LiHe⁴⁺ at a bond length of 0.5 in a magnetic field of 8: finding a lower bound with a short, complete proof

An electron moves around two fixed nuclei on the z axis: A, of charge 3, at z = −0.25, and B, of charge 2, at z = 0.25. Its distances are a from A, b from B and ρ from the axis. A magnetic field of strength 8 is parallel to z. In the symmetric gauge, and with spin left out, it adds 8²/8 times the squared distance from the axis. E is the lowest level with angular momentum 0 about the z axis. In atomic units, without the constant Coulomb energy between A and B,
  H = −∇²/2 + V, with V = −3/a − 2/b + 8ρ².
A large variational calculation gives a computed E, which guides the searches but is not used in the proofs. The task is to prove a lower bound without a basis set, and to find an upper bound.

Use the prolate spheroidal coordinates λ = 2(a + b) and μ = 2(a − b), and let p = λ² − μ², so that λ ≥ 1, −1 ≤ μ ≤ 1 and V = (1 − μ²)(λ² − 1)/2 − 20λ/p + 4μ/p. The lowest state is unique and has no nodes, so it is a function of λ and μ. With Δ = ∇²,
  |∇λ|² = 16(λ² − 1)/p, |∇μ|² = 16(1 − μ²)/p, ∇λ·∇μ = 0, Δλ = 32λ/p, Δμ = −32μ/p.

The local energy of φ = exp(−S) is
  W = Hφ/φ = V + ΔS/2 − |∇S|²/2.
For any state ψ of this form, integration by parts gives ⟨ψ|H − W|ψ⟩ = ∫|∇ψ − ψ∇φ/φ|²/2 ≥ 0, so E ≥ inf W (Barta's inequality). Here S must be finite inside the region. It may have cusps, but no kink across a surface, which would add a delta function to W. To be checked by hand, the proof must be short, so allow at most 20 terms in the numerator of W minus a constant, as one fraction in λ and μ. Limits are for ε → 0⁺. Proved bounds are rounded outwards, the window comes from the printed bounds, and its percentage is rounded up.

A beam search adds simple terms to S one at a time, within that limit, with constants sized from the variational calculation. At each step it keeps up to three forms of S, judged by their gap to the computed E and the length of the numerator, and in all it tries about 90. The steps below retrace the start of the winning form, and show in hindsight that all but the last fall short of the final bound. Each new term is compared with others that are picked afterwards, from those that do clearly worse, or from the best few of those that are too long for the search.

Start with S = αλ + βμ, for which
  W = −8α²(λ² − 1)/p − 8β²(1 − μ²)/p + (1 − μ²)(λ² − 1)/2 + 4(4α − 5)λ/p + 4(1 − 4β)μ/p.
A search over simple configurations finds a few that bound inf W from above.
  At λ = 1, μ = ε − 1 (at A), εW tends to C₁ = 8α + 8β − 12, which must not be negative.
  At λ = 2, μ = 1 (on the axis, 0.25 from B), W is W₁ = −8α² + 32α/3 − 16β/3 − 12.
So inf W ≤ W₁ + 2C₁/3 = −8α² + 16α − 20 = −12 − 8(α − 1)². Whatever the coefficients, that is at most −12.

Some candidates for a term γf, with all the coefficients optimized (computed):
  f | terms in the numerator | best γ | inf W
  ln(3 + μ) | 21 | 3.2 | −9.1
  1/λ² | 14 | no gain (meaning under about 1% of what is left to gain)
  μ⁴ | 13 | −0.10 | −9.5
  λμ⁴ | 16 | −0.065 | −9.5
  μ² | 10 | −0.19 | −8.6
  λ²(1 − μ²) | 15 | 0.045 | −10.0
  1/(3 + μ) | 30 | −4.3 | −9.4
Another candidate within the limit, λμ², does better at this step. But the winning form has f = μ², for which Δf = 32(1 − 3μ²)/p, so that S = αλ + βμ + γμ².
The winning form has two more terms, (1 − μ²)(λ² − 1) and λμ², which raise inf W to about −7.95 (computed). But no short proof is found beyond this step, so stop here.
This step's optimum has α ≈ 0.987, β ≈ 0.258 and γ ≈ −0.194. To leave room to round the coefficients, aim for E ≥ −8.8. No short proof of that is found, nor of E ≥ −9, so settle for E ≥ −9.5. The best bound proved along the way is E ≥ −8, with S = 17λ/20 + 59μ/200 − 31μ²/100 + 3(1 − μ²)(λ² − 1)/40 + λμ²/8, but its proof is not short enough to check by hand.

Round the coefficients to fractions one at a time, optimizing the rest again. Repeat with larger denominators, and keep the shortest proof found. With S = λ + μ/5 − μ²/5,
  ∂S/∂λ = 1
  ∂S/∂μ = 1/5 − 2μ/5
  ΔS = −32(1 − 5λ + μ − 3μ²)/(5p)
Multiply W + 9.5 by D = 50(λ² − μ²), which is positive, one part at a time:
  D(V + 9.5) = −1000λ + 200μ + 450λ² − 450μ² + 25λ⁴ − 25μ⁴ − 25λ⁴μ² + 25λ²μ⁴
  DΔS/2 = −160 + 800λ − 160μ + 480μ²
  D|∇S|²/2 = 400(λ² − 1) + 16(1 − 2μ)²(1 − μ²)
    = −384 − 64μ + 400λ² + 48μ² + 64μ³ − 64μ⁴
  N = D(W + 9.5) = 224 − 200λ + 104μ + 50λ² − 18μ² − 64μ³ + 25λ⁴ + 39μ⁴ − 25λ⁴μ² + 25λ²μ⁴
W is lowest near λ = 2.4, μ = −1, so try simple squares, including some that are small there, along with factors that can't be negative in any configuration, and choose among them by linear programming:
  N = 50(3 − 2λ)²/3 + 2(1 − μ)(5 + 7μ)² + (1 + μ)²(7 + 17μ²) + 50λ²(1 − μ²)(λ² − μ²)/3 + 25(1 − μ²)(λ² − 1)²/3 + 26/3 + 25μ²/3 + 22μ⁴ + 25λ²μ⁴/3
In the final forms, every term is a product of squares and of factors that are nonnegative in the allowed ranges, so W ≥ −9.5 everywhere, and E ≥ −9.5.

For an upper bound, try ψ = P exp(−S), with S = αλ and P a polynomial. With the parameters optimized (computed), a constant polynomial gives −7.19.
For one more term in it, 11 candidates are tried. The best, and a few of those that do clearly worse, would give:
  μ³: −7.28
  λ³: −7.22
  μ: −7.38
Keep μ.
The other 10 are tried for the next term, and are listed in the same way:
  λ³: −7.42
  λμ: −7.39
  μ³: −7.39
  λ²μ²: −7.50
  λμ²: −7.55
Keep λμ².

Take S = 7λ/6 and P = 5 − 2μ + λμ². By the variational principle E ≤ ⟨WP² + |∇P|²/2⟩/⟨P²⟩, where ⟨X⟩ is the mean of X with weight exp(−2S). Here
  W = V + ΔS/2 − |∇S|²/2 = 98/(9p) − 1/2 − 4λ/(3p) + 4μ/p − 98λ²/(9p) + λ²/2 + μ²/2 − λ²μ²/2
  P² = 25 − 20μ + 4μ² + 10λμ² − 4λμ³ + λ²μ⁴
  |∇P|²/2 = 8(4 − 8λμ − 4μ² + 4λ²μ² + 8λμ³ − μ⁴ − 3λ²μ⁴)/p
The volume element is proportional to λ² − μ², with μ from −1 to 1 and λ from 1 to ∞. Every integrand is then a polynomial times exp(−kλ), and the integrals Aₙ of λⁿ exp(−kλ) obey Aₙ = A₀ + nAₙ₋₁/k.
With the exact means, ⟨P²⟩ ≈ 32.08 and ⟨WP² + |∇P|²/2⟩ ≈ −241.7, which proves E ≤ −7.53.

Together, −9.5 ≤ E ≤ −7.53, a window of 1.97. The continuum starts at 4, so the state is bound, and the window is at most 18% of its binding energy.